A sum of squares for a multi-spin Ising model in a transverse field on a graph of seven sites and ten bonds

Each site has a spin ½ with Pauli matrices X, Y, Z, and a string is a product of these. Enclose the lowest eigenvalue E₀ of
  (a) H = Z₂Z₃Z₄Z₆ + Z₂Z₃Z₅ + Z₂Z₄Z₅ + Z₃Z₅Z₆ + Z₄Z₅Z₆ − X₁ − X₂ − X₃ − X₄ − X₅ − X₆ − X₇
  (b) H = −2Z₂Z₃Z₄Z₆ − 3Z₂Z₃Z₅ − 3Z₂Z₄Z₅ − 2Z₃Z₅Z₆ − 3Z₄Z₅Z₆ − X₁ − 4X₂ − 4X₃ − 4X₄ − X₅ − 4X₆ − X₇

Bounds are rounded outwards (lower ones down, upper ones up). Unless stated otherwise, percentages come from the rounded numbers as printed.

(a) Giving each term its own lowest eigenvalue, E₀ ≥ −12. The aim is to write the energy as a constant plus squares A†A, whose means cannot be negative. H is unchanged by the site permutation (1 7)(2 4)(3 6). Average the ground state over the group that this generates, and write ≃ between operators that then have equal means. Then H ≃ Z₂Z₃Z₄Z₆ + 2Z₂Z₃Z₅ + Z₂Z₄Z₅ + Z₃Z₅Z₆ − 2X₁ − 2X₂ − 2X₃ − X₅. In A†A, two strings with real coefficients leave a cross term only if they commute, and a relative factor i reverses that. Take
  A₁ = Z₂Z₃Z₄Z₆ + iZ₂Z₃Y₅ − 3iZ₃Y₅Z₆ + 3iZ₃Z₅Y₆ + Z₂Z₆
    A₁†A₁ = 21 + 6Z₂Z₄Z₅X₆ + 2Z₃Z₄ − 6Z₂Z₆ − 18X₅X₆ + 6Z₂Z₃Z₅X₆ ≃ 21 + 6Z₂X₃Z₄Z₅ − 4Z₂Z₆ − 18X₃X₅ + 6Z₂Z₃Z₅X₆
  A₂ = 1 + 10Z₂Z₃Z₄Z₆ + 2Z₃Z₅Z₆ + 2Z₄Z₅Z₆ + X₅ − 2Z₃Z₄ − 9iY₂Z₃Z₄Z₆
    A₂†A₂ = 195 + 20Z₂Z₃Z₄Z₆ − 4Z₃Z₅Z₆ − 4Z₄Z₅Z₆ + 2X₅ + 4Z₃Z₄ + 40Z₂Z₄Z₅ + 40Z₂Z₃Z₅ + 20Z₂Z₃Z₄X₅Z₆ − 40Z₂Z₆ − 180X₂ − 4Z₃Z₄X₅ ≃ 195 + 20Z₂Z₃Z₄Z₆ − 4Z₃Z₅Z₆ + 36Z₂Z₃Z₅ + 2X₅ − 36Z₂Z₆ + 40Z₂Z₄Z₅ + 20Z₂Z₃Z₄X₅Z₆ − 180X₂ − 4Z₂X₅Z₆
  A₃ = 10 + 2Z₂Z₃Z₄Z₆ + Z₂Z₃Z₅ + Z₂Z₄Z₅ + 3Z₃Z₅Z₆ + 3Z₄Z₅Z₆ − 3X₅ − 6X₆
    A₃² = 169 + 52Z₂Z₃Z₄Z₆ + 32Z₂Z₃Z₅ + 32Z₂Z₄Z₅ + 64Z₃Z₅Z₆ + 64Z₄Z₅Z₆ − 60X₅ − 120X₆ − 12Z₂Z₃Z₄X₅Z₆ + 20Z₃Z₄ + 12Z₂Z₆ − 12Z₂Z₃Z₅X₆ − 12Z₂Z₄Z₅X₆ + 36X₅X₆ ≃ 169 + 52Z₂Z₃Z₄Z₆ + 96Z₂Z₃Z₅ + 32Z₂Z₄Z₅ + 64Z₃Z₅Z₆ − 60X₅ − 120X₃ − 12Z₂Z₃Z₄X₅Z₆ + 32Z₂Z₆ − 12Z₂Z₃Z₅X₆ − 12Z₂X₃Z₄Z₅ + 36X₃X₅
Let W = 6A₁†A₁ + 2A₂†A₂ + 3A₃², and compare it with the energy term by term:
operator | coefficient in W | in 180H
Z₂Z₃Z₄Z₆ | 2·20 + 3·52 = 196 | 180
Z₂Z₃Z₅ | 2·36 + 3·96 = 360 | 360
Z₂Z₄Z₅ | 2·40 + 3·32 = 176 | 180
Z₃Z₅Z₆ | 2·(−4) + 3·64 = 184 | 180
X₁ | 0 | −360
X₂ | 2·(−180) = −360 | −360
X₃ | 3·(−120) = −360 | −360
X₅ | 2·2 + 3·(−60) = −176 | −180
Z₂X₃Z₄Z₅ | 6·6 + 3·(−12) = 0 | 0
Z₂Z₆ | 6·(−4) + 2·(−36) + 3·32 = 0 | 0
X₃X₅ | 6·(−18) + 3·36 = 0 | 0
Z₂Z₃Z₅X₆ | 6·6 + 3·(−12) = 0 | 0
Z₂Z₃Z₄X₅Z₆ | 2·20 + 3·(−12) = 4 | 0
Z₂X₅Z₆ | 2·(−4) = −8 | 0
1 | 6·21 + 2·195 + 3·169 = 1023 | 0
So 180H ≃ W − 1023 − 16Z₂Z₃Z₄Z₆ + 4Z₂Z₄Z₅ − 4Z₃Z₅Z₆ − 360X₁ − 4X₅ − 4Z₂Z₃Z₄X₅Z₆ + 8Z₂X₅Z₆. As ⟨W⟩ ≥ 0 and no string's mean exceeds 1 in size, E₀ ≥ (−1023 − 16 − 4 − 4 − 360 − 4 − 4 − 8)/180 = −1423/180 ≥ −7.9056.

For an upper bound, start from the state with X₁ = X₂ = X₃ = X₄ = X₅ = X₆ = X₇ = 1. With c = cos θ and s = sin θ, U = exp(iθG/2) has U†PU = cP + i·sPG if P anticommutes with G. Apply U in turn for
  G = Z₃Z₅Y₆, c₁ = 24/25, s₁ = −7/25
  G = Y₄Z₅Z₆, c₂ = 24/25, s₂ = −7/25
  G = Z₂Z₃Y₅, c₃ = 24/25, s₃ = −7/25
  G = Y₂Z₄Z₅, c₄ = 24/25, s₄ = −7/25
Only products of the fixed strings have nonzero means in the starting state, so ⟨Z₂Z₃Z₄Z₆⟩ = s₁s₄ = 49/625, ⟨Z₂Z₃Z₅⟩ = c₁c₂s₃c₄ + s₁s₂c₃s₄ = −168/625, ⟨Z₂Z₄Z₅⟩ = c₃s₄ = −168/625, ⟨Z₃Z₅Z₆⟩ = s₁c₃ = −168/625, ⟨Z₄Z₅Z₆⟩ = s₂c₃ = −168/625, ⟨X₁⟩ = ⟨X₇⟩ = 1, ⟨X₂⟩ = c₃c₄ = 576/625, ⟨X₃⟩ = c₁c₃ = 576/625, ⟨X₄⟩ = c₂c₄ = 576/625, ⟨X₅⟩ = c₁c₂c₃c₄ − s₁s₂s₃s₄ = 527/625, ⟨X₆⟩ = c₁c₂ = 576/625. This gives ⟨H⟩ = 49/625 − 168/625 − 168/625 − 168/625 − 168/625 − 1 − 576/625 − 576/625 − 576/625 − 527/625 − 576/625 − 1 = −7.5264.

Hence −7.9056 ≤ E₀ ≤ −7.5264, a gap of 5.0% of the trial energy's depth below the spectrum's mean (at 0). Numerically (uncertified) E₀ ≈ −7.6569, so the lower bound has 66% of the slack. Of the unrounded lower bound's slack in the ground state, in shares rounded to add up, the squares in turn hold 6%, 3%, 7%, and the leftover terms 84%.

(b) Term by term, E₀ ≥ −32. Average as before. Then H ≃ −2Z₂Z₃Z₄Z₆ − 6Z₂Z₃Z₅ − 3Z₂Z₄Z₅ − 2Z₃Z₅Z₆ − 2X₁ − 8X₂ − 8X₃ − X₅. Take
  A₁ = 6 − 2Z₃Z₅Z₆ − 6X₆ − 2iZ₄Z₅Y₆ − Z₂Z₆
    A₁†A₁ = 81 − 24Z₃Z₅Z₆ − 72X₆ − 12Z₂Z₆ + 8Z₃Z₄X₆ + 4Z₂Z₃Z₅ − 24Z₄Z₅Z₆ + 4Z₂Z₄Z₅X₆ ≃ 81 − 24Z₃Z₅Z₆ − 72X₃ − 12Z₂Z₆ + 8Z₂X₃Z₆ − 20Z₂Z₃Z₅ + 4Z₂X₃Z₄Z₅
  A₂ = 10 − 2Z₂Z₃Z₄Z₆ − 3Z₂Z₄Z₅ − 4Z₄Z₅Z₆ − 8X₄ + 2iZ₃Z₅Y₆
    A₂†A₂ = 197 − 40Z₂Z₃Z₄Z₆ − 60Z₂Z₄Z₅ − 80Z₄Z₅Z₆ − 160X₄ + 12Z₃Z₅Z₆ + 16Z₂Z₃Z₅ − 8Z₂Z₄Z₅X₆ + 24Z₂Z₆ − 16Z₃Z₄X₆ ≃ 197 − 40Z₂Z₃Z₄Z₆ − 60Z₂Z₄Z₅ − 64Z₂Z₃Z₅ − 160X₂ + 12Z₃Z₅Z₆ − 8Z₂X₃Z₄Z₅ + 24Z₂Z₆ − 16Z₂X₃Z₆
Let W = 2A₁†A₁ + A₂†A₂:
operator | in W | in 20H
Z₂Z₃Z₄Z₆ | −40 | −40
Z₂Z₃Z₅ | 2·(−20) − 64 = −104 | −120
Z₂Z₄Z₅ | −60 | −60
Z₃Z₅Z₆ | 2·(−24) + 12 = −36 | −40
X₁ | 0 | −40
X₂ | −160 | −160
X₃ | 2·(−72) = −144 | −160
X₅ | 0 | −20
Z₂Z₆ | 2·(−12) + 24 = 0 | 0
Z₂X₃Z₆ | 2·8 − 16 = 0 | 0
Z₂X₃Z₄Z₅ | 2·4 − 8 = 0 | 0
1 | 2·81 + 197 = 359 | 0
So 20H ≃ W − 359 − 16Z₂Z₃Z₅ − 4Z₃Z₅Z₆ − 40X₁ − 16X₃ − 20X₅. Thus E₀ ≥ (−359 − 16 − 4 − 40 − 16 − 20)/20 = −91/4 = −22.75.

For an upper bound, start from the state with X₁ = X₂ = X₃ = X₄ = X₅ = X₆ = X₇ = 1. Apply U in turn for
  G = Y₄Z₅Z₆, c₁ = 24/25, s₁ = 7/25
  G = Y₂Z₃Z₅, c₂ = 12/13, s₂ = 5/13
  G = Z₂Y₄Z₅, c₃ = 24/25, s₃ = 7/25
  G = Z₃Z₅Y₆, c₄ = 24/25, s₄ = 7/25
Then ⟨Z₂Z₃Z₄Z₆⟩ = s₁s₂c₃c₄ + s₃s₄ = 7217/40625, ⟨Z₂Z₃Z₅⟩ = s₂ = 5/13, ⟨Z₂Z₄Z₅⟩ = c₁s₃ = 168/625, ⟨Z₃Z₅Z₆⟩ = c₁s₄ = 168/625, ⟨Z₄Z₅Z₆⟩ = s₁c₃c₄ + s₂s₃s₄ = 58541/203125, ⟨X₁⟩ = ⟨X₇⟩ = 1, ⟨X₂⟩ = c₂c₃ = 288/325, ⟨X₃⟩ = c₂c₄ = 288/325, ⟨X₄⟩ = c₁c₃ = 576/625, ⟨X₅⟩ = c₁c₂c₃c₄ = 165888/203125, ⟨X₆⟩ = c₁c₄ = 576/625. This gives ⟨H⟩ = −2·(7217/40625) − 3·(5/13) − 3·(168/625) − 2·(168/625) − 3·(58541/203125) − 1 − 4·(288/325) − 4·(288/325) − 4·(576/625) − 165888/203125 − 4·(576/625) − 1 ≤ −20.9964.

Hence −22.75 ≤ E₀ ≤ −20.9964, a gap of 8.4% of the trial energy's depth below the spectrum's mean (at 0). Numerically E₀ ≈ −21.5560, so the lower bound has 68% of the slack. The squares hold 4%, 16%, and the leftover terms 80%.